Concavity in a coupling for a lattice exciton on an open chain of four sites

The bonds ⟨ij⟩ are 1–2, 2–3, 3–4. An electron hops with amplitude −t and a hole with −t′. They have energy U on the same site and V on bonded sites. Bound the lowest eigenvalue E(U) over the whole range given, and at its midpoint the ground-state mean O of dH/dU, which is the projector on sharing a site.
  (a) t = 1; t′ = 3; V = 0; −4 ≤ U ≤ −2
  (b) t = 1; t′ = 1; V = −1; −14 ≤ U ≤ −10
  (c) t = 2; t′ = 4; V = −1; −6 ≤ U ≤ 0

Bounds are rounded outwards (lower ones down, upper ones up). Percentages come from the rounded numbers as printed.

(a) Let ψ depend on the particles' sites, in the order named. No off-diagonal element is positive, so by Perron–Frobenius some ground state is nonnegative and has every symmetry. Up to the site permutation (1 4)(2 3), the amplitudes (with their weights) are ψ₁ on [1,1] (2), ψ₂ on [1,2] (2), ψ₃ on [1,3] (2), ψ₄ on [1,4] (2), ψ₅ on [2,1] (2), ψ₆ on [2,2] (2), ψ₇ on [2,3] (2), ψ₈ on [2,4] (2). The weight w counts the configurations that share an amplitude. H is symmetric for the squared norm Σ wψ², and ⟨H⟩ = Σ wψ(Hψ)/Σ wψ². On the amplitudes, H acts as
  (Hψ)₁ = Uψ₁ − 3ψ₂ − ψ₅
  (Hψ)₂ = −3ψ₁ − 3ψ₃ − ψ₆
  (Hψ)₃ = −3ψ₂ − 3ψ₄ − ψ₇
  (Hψ)₄ = −3ψ₃ − ψ₈
  (Hψ)₅ = −ψ₁ − 3ψ₆ − ψ₈
  (Hψ)₆ = −ψ₂ − 3ψ₅ + Uψ₆ − 4ψ₇
  (Hψ)₇ = −ψ₃ − 4ψ₆ − 3ψ₈
  (Hψ)₈ = −ψ₄ − ψ₅ − 3ψ₇

For any positive ψ, the lowest level is a weighted average of the entry-by-entry ratios Hψ/ψ, as the overlap of ψ with that nonnegative ground state shows. So the least ratio is a lower bound (Barta). Barta's bound at the two ends:
  at U = −4, ψ = (18, 18, 13, 7, 22, 49, 31, 15) gives Hψ = (−148, −142, −106, −54, −180, −404, −254, −122) and E ≥ −404/49 ≥ −8.25
  at U = −2, ψ = (13, 16, 14, 8, 18, 34, 27, 15) gives Hψ = (−92, −115, −99, −57, −130, −246, −195, −107) and E ≥ −123/17 ≥ −7.24
A minimum of linear functions is concave, so in between E lies above the chord through these bounds: E ≥ −6.23 + 0.505U.

The trial state (5, 5, 4, 2, 7, 14, 10, 5) gives
  E ≤ [−220 − 410 − 248 − 68 − 728 − 1848 − 1500 − 390 + (50 + 392)U]/(50 + 50 + 32 + 8 + 98 + 392 + 200 + 50) = (−5412 + 442U)/880,
so −7.745 ≤ E(−3) ≤ −7.65. The midpoint's ground state is a trial state at both ends, so E(midpoint ± s) ≤ E(midpoint) ± sO. Thus (−7.24 + 7.65) ≤ O ≤ (−7.65 + 8.25), or 0.410 ≤ O ≤ 0.600. Numerically (uncertified) E(−3) ≈ −7.663 and O ≈ 0.497, so the range is 38% of |O|.

(b) Now
  (Hψ)₁ = Uψ₁ − ψ₂ − ψ₅
  (Hψ)₂ = −ψ₁ − ψ₂ − ψ₃ − ψ₆
  (Hψ)₃ = −ψ₂ − ψ₄ − ψ₇
  (Hψ)₄ = −ψ₃ − ψ₈
  (Hψ)₅ = −ψ₁ − ψ₅ − ψ₆ − ψ₈
  (Hψ)₆ = −ψ₂ − ψ₅ + Uψ₆ − 2ψ₇
  (Hψ)₇ = −ψ₃ − 2ψ₆ − ψ₇ − ψ₈
  (Hψ)₈ = −ψ₄ − ψ₅ − ψ₇

Barta's bound at the two ends:
  at U = −14, ψ = (20, 5, 1, 1, 5, 46, 7, 1) gives Hψ = (−290, −72, −13, −2, −72, −668, −101, −13) and E ≥ −334/23 ≥ −14.53
  at U = −10, ψ = (19, 7, 2, 1, 7, 46, 10, 2) gives Hψ = (−204, −74, −18, −4, −74, −494, −106, −18) and E ≥ −247/23 ≥ −10.74
The chord gives E ≥ −1.265 + 0.9475U.

The trial state (6, 2, 0, 0, 2, 15, 3, 0) gives
  E ≤ [−48 − 92 − 92 − 300 − 198 + (72 + 450)U]/(72 + 8 + 8 + 450 + 18) = (−730 + 522U)/556,
so −12.635 ≤ E(−12) ≤ −12.57. The ends then give (−10.74 + 12.57)/2 ≤ O ≤ (−12.57 + 14.53)/2, or 0.915 ≤ O ≤ 0.980. Numerically E(−12) ≈ −12.601 and O ≈ 0.949, so the range is 6.8% of |O|.

(c) Now
  (Hψ)₁ = Uψ₁ − 4ψ₂ − 2ψ₅
  (Hψ)₂ = −4ψ₁ − ψ₂ − 4ψ₃ − 2ψ₆
  (Hψ)₃ = −4ψ₂ − 4ψ₄ − 2ψ₇
  (Hψ)₄ = −4ψ₃ − 2ψ₈
  (Hψ)₅ = −2ψ₁ − ψ₅ − 4ψ₆ − 2ψ₈
  (Hψ)₆ = −2ψ₂ − 4ψ₅ + Uψ₆ − 6ψ₇
  (Hψ)₇ = −2ψ₃ − 6ψ₆ − ψ₇ − 4ψ₈
  (Hψ)₈ = −2ψ₄ − 2ψ₅ − 4ψ₇

Barta's bound at the two ends:
  at U = −6, ψ = (22, 23, 16, 8, 27, 58, 39, 18) gives Hψ = (−278, −291, −202, −100, −339, −736, −491, −226) and E ≥ −368/29 ≥ −12.69
  at U = 0, ψ = (22, 37, 35, 21, 37, 57, 60, 35) gives Hψ = (−222, −379, −352, −210, −379, −582, −612, −356) and E ≥ −379/37 ≥ −10.25
The chord gives E ≥ −10.254 + 0.406U, with its left end kept and its slope rounded down.

The trial state (5, 7, 6, 3, 8, 14, 12, 6) gives
  E ≤ [−440 − 1106 − 768 − 216 − 1376 − 3304 − 3168 − 840 + (50 + 392)U]/(50 + 98 + 72 + 18 + 128 + 392 + 288 + 72) = (−11218 + 442U)/1118,
so −11.472 ≤ E(−3) ≤ −11.22. The ends then give (−10.25 + 11.22)/3 ≤ O ≤ (−11.22 + 12.69)/3, or 0.323 ≤ O ≤ 0.490. Numerically E(−3) ≈ −11.228 and O ≈ 0.408, so the range is 41% of |O|.